Ground-state positivity for five Pauli strings on two qubits

Each site has a spin ½ with Pauli matrices X, Y, Z, and a string is a product of these. Without a trial state, bound ⟨O⟩ from below in every ground state, for
  (a) H = X₁X₂ − X₁Z₂ − 2Z₁Z₂ − 2Y₁Z₂ − X₁Y₂
    O = X₁Y₂
  (b) H = 3X₁X₂ − X₁Z₂ − Z₁Z₂ − 2Y₁Z₂ − X₁Y₂
    O = −X₁X₂
  (c) H = −3X₁X₂ + 3X₁Z₂ + 3Z₁Z₂ − 2Y₁Z₂ + 3X₁Y₂
    O = X₁X₂
  (d) H = −X₁X₂ + 2X₁Z₂ − 3Z₁Z₂ − 3Y₁Z₂ + 3X₁Y₂
    O = −X₁Z₂

Lower bounds are rounded down. Percentages come from the rounded numbers as printed.

(a) No operator A can lower a ground state's energy E₀, so ⟨A†[H, A]⟩ = ⟨A†(H − E₀)A⟩ ≥ 0. Write Re for the Hermitian part. A commutator with H has mean 0 in any eigenstate. Take
  A₁ = 5X₂ + iX₁Z₂ − 2iX₁Y₂ + 7iZ₁Y₂ + 4iY₁Y₂
    [H, A₁] = 2Y₂ + 4Z₂ − 10iX₁Y₂ − 38X₂ − 20iZ₁Y₂ − 10Y₁ − 20iY₁Y₂ + 4Z₁ + 10iX₁Z₂
    Re(A₁†[H, A₁]) = −380 − 10X₁X₂ + 8Y₁Y₂ + 20Z₁Y₂ − 26X₁Z₂ + 356Z₁Z₂ − 84Y₁X₂ + 248Y₁Z₂ + 68Z₁X₂ + 98X₁Y₂
  A₂ = 3X₁X₂ − 10iZ₂ − 8Y₁Y₂ + 7Z₁Y₂
    [H, A₂] = −20X₁Y₂ − 6iY₂ + 16iZ₁ − 20X₁X₂ − 4iX₂ + 14iY₁ + 6iZ₂
    Re(A₂†[H, A₂]) = −120 − 200X₁X₂ + 18X₁Z₂ − 348Z₁Z₂ + 96Y₁X₂ − 248Y₁Z₂ − 84Z₁X₂ + 444X₁Y₂
  i[H, Z₂]/2 = X₁Y₂ + X₁X₂, whose mean is 0
  i[H, X₂]/2 = X₁Y₂ + 2Z₁Y₂ + 2Y₁Y₂ − X₁Z₂, whose mean is 0
Let W = Re(A₁†[H, A₁]) + Re(A₂†[H, A₂]) + 188(i[H, Z₂]/2) − 10(i[H, X₂]/2), and compare it with O term by term:
operator | coefficient in W | in 720·O
X₁Y₂ | 98 + 444 + 188 − 10 = 720 | 720
X₁X₂ | −10 − 200 + 188 = −22 | 0
Y₁Y₂ | 8 − 10·2 = −12 | 0
Z₁Y₂ | 20 − 10·2 = 0 | 0
X₁Z₂ | −26 + 18 − 10·(−1) = 2 | 0
Z₁Z₂ | 356 − 348 = 8 | 0
Y₁X₂ | −84 + 96 = 12 | 0
Y₁Z₂ | 248 − 248 = 0 | 0
Z₁X₂ | 68 − 84 = −16 | 0
1 | −380 − 120 = −500 | 0
So 720·O = W + 500 + 22X₁X₂ + 12Y₁Y₂ − 2X₁Z₂ − 8Z₁Z₂ − 12Y₁X₂ + 16Z₁X₂. As ⟨W⟩ ≥ 0 and no string's mean exceeds 1 in size, ⟨O⟩ ≥ (500 − 22 − 12 − 2 − 8 − 12 − 16)/720 = 107/180 ≥ 0.5944.

Numerically (uncertified) the mean is 0.688, of which the bound proves 86%.

(b) Take
  A₁ = 6Z₂ + 6iX₁Y₂ + X₁
    [H, A₁] = −36iX₁Y₂ − 36Z₂ − 12X₂ − 2iY₁Z₂ + 4iZ₁Z₂ − 12iX₁X₂
    Re(A₁†[H, A₁]) = −432 − 444X₁X₂ + 36X₁Z₂ + 2Z₁Z₂ + 4Y₁Z₂ + 72X₁Y₂ + 12Z₁X₂ + 24Y₁X₂
  i[H, Y₂]/2 = −3X₁Z₂ − X₁X₂ − Z₁X₂ − 2Y₁X₂, whose mean is 0
  i[H, Z₂]/2 = 3X₁Y₂ + X₁X₂, whose mean is 0
Let W = Re(A₁†[H, A₁]) + 12(i[H, Y₂]/2) − 24(i[H, Z₂]/2):
operator | in W | in 480·O
X₁X₂ | −444 + 12·(−1) − 24 = −480 | −480
X₁Z₂ | 36 + 12·(−3) = 0 | 0
Z₁Z₂ | 2 | 0
Y₁Z₂ | 4 | 0
X₁Y₂ | 72 − 24·3 = 0 | 0
Z₁X₂ | 12 + 12·(−1) = 0 | 0
Y₁X₂ | 24 + 12·(−2) = 0 | 0
1 | −432 | 0
So 480·O = W + 432 − 2Z₁Z₂ − 4Y₁Z₂. Thus ⟨O⟩ ≥ (432 − 2 − 4)/480 = 0.8875.

Numerically the mean is 0.933, of which the bound proves 95%.

(c) Take
  A₁ = Y₁X₂ + 2Y₁Z₂ − 2iZ₂ + 2X₁Z₂ − 3Y₁Y₂
    [H, A₁] = −4iZ₁ + 12X₁Y₂ + 8iY₂ − 12iX₁ + 12iY₁ + 12X₁X₂
    Re(A₁†[H, A₁]) = 44X₁X₂ + 32X₁Z₂ + 8Z₁Z₂ − 40Y₁Z₂ − 36X₁Y₂ − 36Z₁X₂ + 16Y₁X₂ + 60Z₁Y₂
  A₂ = 7Z₂ − 5iX₁Y₂ − Y₁
    [H, A₂] = 42iX₁Y₂ − 30Z₂ + 6iZ₁X₂ − 30X₂ − 6iZ₁Z₂ + 6iX₁Z₂ + 42iX₁X₂ − 6iZ₁Y₂
    Re(A₂†[H, A₂]) = −420 + 450X₁X₂ − 84Z₁Y₂ − 156X₁Z₂ − 6Z₁Z₂ + 60Y₁Z₂ − 300X₁Y₂ − 84Z₁X₂ + 60Y₁X₂
  i[H, Y₂]/2 = 3X₁Z₂ + 3X₁X₂ + 3Z₁X₂ − 2Y₁X₂, whose mean is 0
  i[H, Z₂]/2 = −3X₁Y₂ − 3X₁X₂, whose mean is 0
Let W = Re(A₁†[H, A₁]) + Re(A₂†[H, A₂]) + 41(i[H, Y₂]/2) − 112(i[H, Z₂]/2):
operator | in W | in 953·O
X₁X₂ | 44 + 450 + 41·3 − 112·(−3) = 953 | 953
X₁Z₂ | 32 − 156 + 41·3 = −1 | 0
Z₁Z₂ | 8 − 6 = 2 | 0
Y₁Z₂ | −40 + 60 = 20 | 0
X₁Y₂ | −36 − 300 − 112·(−3) = 0 | 0
Z₁X₂ | −36 − 84 + 41·3 = 3 | 0
Y₁X₂ | 16 + 60 + 41·(−2) = −6 | 0
Z₁Y₂ | 60 − 84 = −24 | 0
1 | −420 | 0
So 953·O = W + 420 + X₁Z₂ − 2Z₁Z₂ − 20Y₁Z₂ − 3Z₁X₂ + 6Y₁X₂ + 24Z₁Y₂. Thus ⟨O⟩ ≥ (420 − 1 − 2 − 20 − 3 − 6 − 24)/953 = 364/953 ≥ 0.3819.

Numerically the mean is 0.660, of which the bound proves 58%.

(d) Take
  A₁ = X₁X₂ − X₁Z₂ − 4Y₁X₂ + 3iX₁
    [H, A₁] = 26iY₂ + 2iZ₁ − 6iX₂ − 6iZ₂ + 6iY₁ + 18Y₁Z₂ − 18Z₁Z₂
    Re(A₁†[H, A₁]) = −36X₁X₂ − 44X₁Z₂ + 2Y₁X₂ + 156Y₁Z₂ + 138X₁Y₂ + 60Z₁Z₂ − 6Z₁X₂ + 18Z₁Y₂ + 42Y₁Y₂
  A₂ = 5Y₁Z₂ − iZ₁ − 5iX₁ + 2Z₁X₂
    [H, A₂] = 2Y₁X₂ + 4iY₁ + 20iZ₁ − 34Y₁Z₂ − 6Y₁Y₂ + 30iX₁ − 12iY₂ − 6X₁Z₂ + 30Z₁Z₂
    Re(A₂†[H, A₂]) = −340 + 10X₁X₂ − 12Y₁Y₂ − 146X₁Z₂ + 344Z₁Z₂ − 120Y₁X₂ + 156Y₁Z₂ − 10Z₁X₂ + 122X₁Y₂ + 42Z₁Y₂
  i[H, Y₂]/2 = X₁Z₂ + 2X₁X₂ − 3Z₁X₂ − 3Y₁X₂, whose mean is 0
  i[H, Y₁]/2 = Z₁X₂ − 2Z₁Z₂ − 3X₁Z₂ − 3Z₁Y₂, whose mean is 0
  i[H, Z₁]/2 = −Y₁X₂ + 2Y₁Z₂ + 3X₁Z₂ + 3Y₁Y₂, whose mean is 0
  i[H, X₂]/2 = −2X₁Y₂ + 3Z₁Y₂ + 3Y₁Y₂ + 3X₁Z₂, whose mean is 0
Let W = 2Re(A₁†[H, A₁]) + Re(A₂†[H, A₂]) + 38(i[H, Y₂]/2) + 232(i[H, Y₁]/2) − 230(i[H, Z₁]/2) + 206(i[H, X₂]/2):
operator | in W | in 964·O
X₁Z₂ | 2·(−44) − 146 + 38 + 232·(−3) − 230·3 + 206·3 = −964 | −964
X₁X₂ | 2·(−36) + 10 + 38·2 = 14 | 0
Y₁X₂ | 2·2 − 120 + 38·(−3) − 230·(−1) = 0 | 0
Y₁Z₂ | 2·156 + 156 − 230·2 = 8 | 0
X₁Y₂ | 2·138 + 122 + 206·(−2) = −14 | 0
Z₁Z₂ | 2·60 + 344 + 232·(−2) = 0 | 0
Z₁X₂ | 2·(−6) − 10 + 38·(−3) + 232 = 96 | 0
Z₁Y₂ | 2·18 + 42 + 232·(−3) + 206·3 = 0 | 0
Y₁Y₂ | 2·42 − 12 − 230·3 + 206·3 = 0 | 0
1 | −340 | 0
So 964·O = W + 340 − 14X₁X₂ − 8Y₁Z₂ + 14X₁Y₂ − 96Z₁X₂. Thus ⟨O⟩ ≥ (340 − 14 − 8 − 14 − 96)/964 = 52/241 ≥ 0.2157.

Numerically the mean is 0.261, of which the bound proves 83%.